14 particles with the Gaussian core exp(−4r²) in a periodic 2D cell

14 identical classical particles lie in a periodic cell of area 14, which is a 1 : √2 rectangle. They and their images interact by v(r) = exp(−4r²). Enclose e₀, the least value of the energy per particle e.

Bounds, including those on the frustration, are rounded outwards (lower ones down, upper ones up). Gaps come from the printed bounds.

The edges are 3.146, 4.45, and the wave exp(2πik·x) with indices (n₁ n₂) has k² = q/19.799, where q = 2n₁² + n₂². Take Ewald's split v = s + w with s = v and w = 0, as this Gaussian is narrow, and let a hat denote the Fourier transform. Then e = b + ½ Σ s(r) + ½ Σ m ŵ(k). The first sum is over a particle's partners and images, averaged over particles, and the second over k ≠ 0, with m = |Σ exp(2πik·x)|²/196. The constant is b = [ŵ(0) − w(0)]/2 = 0. Both sums are nonnegative, so e₀ ≥ 0.

A Bravais lattice fits if its reciprocal basis has integer indices with determinant ±14. The best found are:
basis | q | first three r (partners) | ½ Σ s | e, at most
(3 1) (2 −4) | 19, 24 | 0.98 (2), 1.101 (2), 1.168 (2) | 0.03365 | 0.0337
(1 4) (3 −2) | 18, 22 | 0.953 (2), 1.054 (2), 1.348 (2) | 0.03892 | 0.0390
(2 3) (2 −4) | 17, 24 | 0.927 (2), 1.101 (2), 1.291 (2) | 0.041403 | 0.0415
(2 −2) (3 4) | 12, 34 | 0.779 (2), 1.31 (2), 1.385 (2) | 0.09012 | 0.0902
None of 304 numerical descents beats the first.

Following Delsarte and Yudin, move a function g(x) = Σ g_k cos(2πk·x)/14 from the first sum to the second. Both stay nonnegative if g lies below s summed over images and g_k ≥ −ŵ(k), and the bound rises by [g₀ − g(0)]/2. Linear programs find g, and Taylor bounds on boxes prove the inequality. Gaps are relative to the 0.0337 between b and the upper bound. The relaxed (dual) optimum can give an unused wave an impossible m ≤ −0.002, and the first with k² < 5.5 is named.
q up to | waves | lower bound | gap | violated | seconds
6 | 14 | 0.0114 | 66% | m(2 0) = −0.34 | 0.2
12 | 30 | 0.0295 | 12% | m(2 3) = −0.20 | 0.2
22 | 50 | 0.0301 | 11% | m(4 1) = −0.28 | 0.3
44 | 100 | 0.0306 | 9.2% | m(4 4) = −0.19 | 0.5
66 | 146 | 0.0312 | 7.4% | m(4 6) = −0.080 | 0.7
99 | 224 | 0.0312 | 7.4% | m(1 10) = −0.024 | 0.8
So 0.0312 ≤ e₀ ≤ 0.0337.

Some waves of the best certificate, with m averaged over those related by symmetry (uncertified; 0 means zero within the solvers' tolerance):
indices | number | q | k | g_k | m, relaxed | m, trial
(0 1) | 2 | 1 | 0.225 | 0.220 | 0 | 0
(1 0) | 2 | 2 | 0.318 | 0.183 | 0 | 0
(1 1) | 4 | 3 | 0.389 | 0.150 | 0 | 0
(0 3) | 2 | 9 | 0.674 | 0.0361 | 0 | 0
(1 3) | 4 | 11 | 0.745 | 0.0212 | 0 | 0
(2 2) | 4 | 12 | 0.779 | 0.0159 | 0 | 0
(0 4) | 2 | 16 | 0.899 | 0 | 0.049 | 0
(2 3) | 4 | 17 | 0.927 | 0.0013 | 0 | 0
(1 4) | 4 | 18 | 0.953 | 0 | 0.088 | 0
(3 0) | 2 | 18 | 0.953 | 0 | 0.062 | 0
(3 1) | 4 | 19 | 0.980 | 0 | 0.048 | 0.50
(3 2) | 4 | 22 | 1.054 | 0 | 0.49 | 0
(2 4) | 4 | 24 | 1.101 | 0 | 0.17 | 0.50
(0 5) | 2 | 25 | 1.124 | 0 | 0.71 | 0
(1 5) | 4 | 27 | 1.168 | 0 | 0.012 | 0.50
(3 3) | 4 | 27 | 1.168 | 0 | 0.32 | 0
(4 0) | 2 | 32 | 1.271 | 0 | 0.017 | 0
(2 5) | 4 | 33 | 1.291 | 0.0015 | 0 | 0
(4 1) | 4 | 33 | 1.291 | 0.00045 | 0 | 0
(3 4) | 4 | 34 | 1.310 | 0.0014 | 0 | 0
Over all waves, and from unrounded values, the trial's ½ Σ (ŵ + g_k) m is 3% of the gap, and its pairs' s − g is the rest.

The infinite triangular crystal has e = 0.029597. This cell provably frustrates it, by between 0.0016 and 0.0042 per particle.